Replacing the long-range repulsion in an 11-dot piece of the triangular lattice by a short-range lower bound

The dots, with one orbital each, lie on a triangular grid:

   1       2   3
 4   5   6       7
       8   9  10
        11

The 15 nearest-neighbour bonds are 2–3, 4–5–6, 8–9–10, 1–4, 1–5, 2–6, 3–7, 5–8, 6–8, 6–9, 7–10, 8–11 and 9–11. The Hamiltonian is H = −t Σ hᵢⱼ + U Σ nᵢ↑nᵢ↓ + Σ Vᵢⱼnᵢnⱼ, where hᵢⱼ = Σσ (c†ᵢσ cⱼσ + h.c.) hops along a bond. Here t = 1 and U = 8, so energies are in units of t. The last sum has each pair of dots once. At r spacings apart, Vᵢⱼ is 4/r rounded to 0.01.

E₀ is the lowest energy of this finite extended Hubbard model with four electrons. How much of the repulsion can a short-range model keep, while staying below it as an operator?

Bounds are rounded outwards (lower ones down, upper ones up), and the uniform repulsion W is rounded down. Errors come from the printed numbers.

Up to one-body terms the repulsion is ½Σᵢⱼ Vᵢⱼnᵢnⱼ, with Vᵢᵢ = U. Some of its rows are:
dot 1: 8.00, 2.00, 1.33, 4.00, 4.00, 2.31, 1.11, 2.00, 1.51, 1.15, 1.33
dot 2: 2.00, 8.00, 4.00, 1.51, 2.31, 4.00, 2.31, 2.00, 2.31, 2.00, 1.51
dot 3: 1.33, 4.00, 8.00, 1.11, 1.51, 2.31, 4.00, 1.51, 2.00, 2.31, 1.33
dot 4: 4.00, 1.51, 1.11, 8.00, 4.00, 2.00, 1.00, 2.31, 1.51, 1.11, 1.51
dot 5: 4.00, 2.31, 1.51, 4.00, 8.00, 4.00, 1.33, 4.00, 2.31, 1.51, 2.00
dot 6: 2.31, 4.00, 2.31, 2.00, 4.00, 8.00, 2.00, 4.00, 4.00, 2.31, 2.31

Put xᵢ = nᵢ − ρᵢ, with ρ = (0.42, 0.23, 0.48, 0.48, 0.25, 0.25, 0.46, 0.37, 0.33, 0.3, 0.43) rounded from the density of H's numerical ground state, so that Σxᵢ = 0; all eigenvalues below are on such neutral vectors. If V − W is positive semidefinite on them, dropping ½x·(V − W)x can only lower the energy. This is Onsager's argument, and it leaves the repulsion W and a one-body potential. The simpler model's ground state, tried in the full H, also gives an upper bound. A uniform on-site W can be as large as V's least eigenvalue, 2.397, whose charge pattern is (0.09, −0.33, 0.25, 0.08, −0.35, 0.52, −0.26, 0.08, −0.49, 0.30, 0.12). With W = 2.39, the dropped term's mean in H's numerical ground state is spread over V's eigenvectors as follows.

eigenvalue v | ⟨x²⟩ along it | ½(v − 2.39)⟨x²⟩
2.397 | 0.3110 | 0.001
2.877 | 0.3277 | 0.080
3.166 | 0.3763 | 0.146
3.406 | 0.3480 | 0.177
3.937 | 0.4250 | 0.329
4.759 | 0.2522 | 0.299
5.520 | 0.2456 | 0.384
7.538 | 0.1459 | 0.376
10.085 | 0.1043 | 0.401
12.382 | 0.0629 | 0.314

A small semidefinite program then chooses, for each of three ranges, a W that is positive semidefinite on neutral vectors and makes that mean nearly least, and V − W ⪰ 0 is checked exactly after rounding. The longest-ranged W is not shown. The table has each entry where some W isn't 0.

dot or pair | V | W on-site | W up to one bond
1 | 8.00 | 3.67 | 6.24
2 | 8.00 | 2.03 | 4.69
3 | 8.00 | 3.31 | 5.61
4 | 8.00 | 4.15 | 5.84
5 | 8.00 | 2.47 | 5.17
6 | 8.00 | 1.98 | 4.47
7 | 8.00 | 2.20 | 5.15
8 | 8.00 | 2.48 | 5.00
9 | 8.00 | 1.89 | 4.90
10 | 8.00 | 3.12 | 4.55
11 | 8.00 | 4.11 | 5.75
1–4 | 4.00 | 0 | 2.28
1–5 | 4.00 | 0 | 1.94
2–3 | 4.00 | 0 | 1.50
2–6 | 4.00 | 0 | 0.94
3–7 | 4.00 | 0 | 1.58
4–5 | 4.00 | 0 | 1.80
5–6 | 4.00 | 0 | 1.17
5–8 | 4.00 | 0 | 1.22
6–8 | 4.00 | 0 | 1.26
6–9 | 4.00 | 0 | 1.28
7–10 | 4.00 | 0 | 1.22
8–9 | 4.00 | 0 | 1.43
8–11 | 4.00 | 0 | 1.60
9–10 | 4.00 | 0 | 1.17
9–11 | 4.00 | 0 | 1.57

Each interacting model's energy is certified by Cholesky factorization in every spin sector, in about 0.9 s. The best determinant found, with Sᶻ = 1, gives 4.059, which is 0.504 above the last row's upper bound. Errors are measured from that bound, as shares of this correlation energy.

W | largest eigenvalue of V − W | dropped term's mean in H's state | Σ⟨nᵢ↑nᵢ↓⟩ in the simpler model | E₀ ≥ | E₀ ≤ | lower bound's error
none (Hartree) | 12.38 | 5.612 | 0.43 | −3.165 | 5.889 | 1333%
uniform on-site | 9.99 | 2.507 | 0.20 | 0.562 | 4.431 | 594%
on-site | 9.37 | 1.838 | 0.16 | 1.326 | 4.202 | 442%
up to one bond | 3.98 | 0.504 | 0.08 | 3.022 | 3.588 | 106%
up to two bonds | 1.60 | 0.210 | 0.08 | 3.336 | 3.565 | 43%
all of V | 0.00 | 0.000 | 0.07 | 3.554 | 3.555 | –

Cutting V off in the fluctuations x, while keeping the one-body potential, isn't safe. Taking U alone or U and the bonds' Vᵢⱼ as W leaves least eigenvalues of −5.60 and −5.96 in V − W, and gives energies of about 7.898 and 3.714, both above E₀.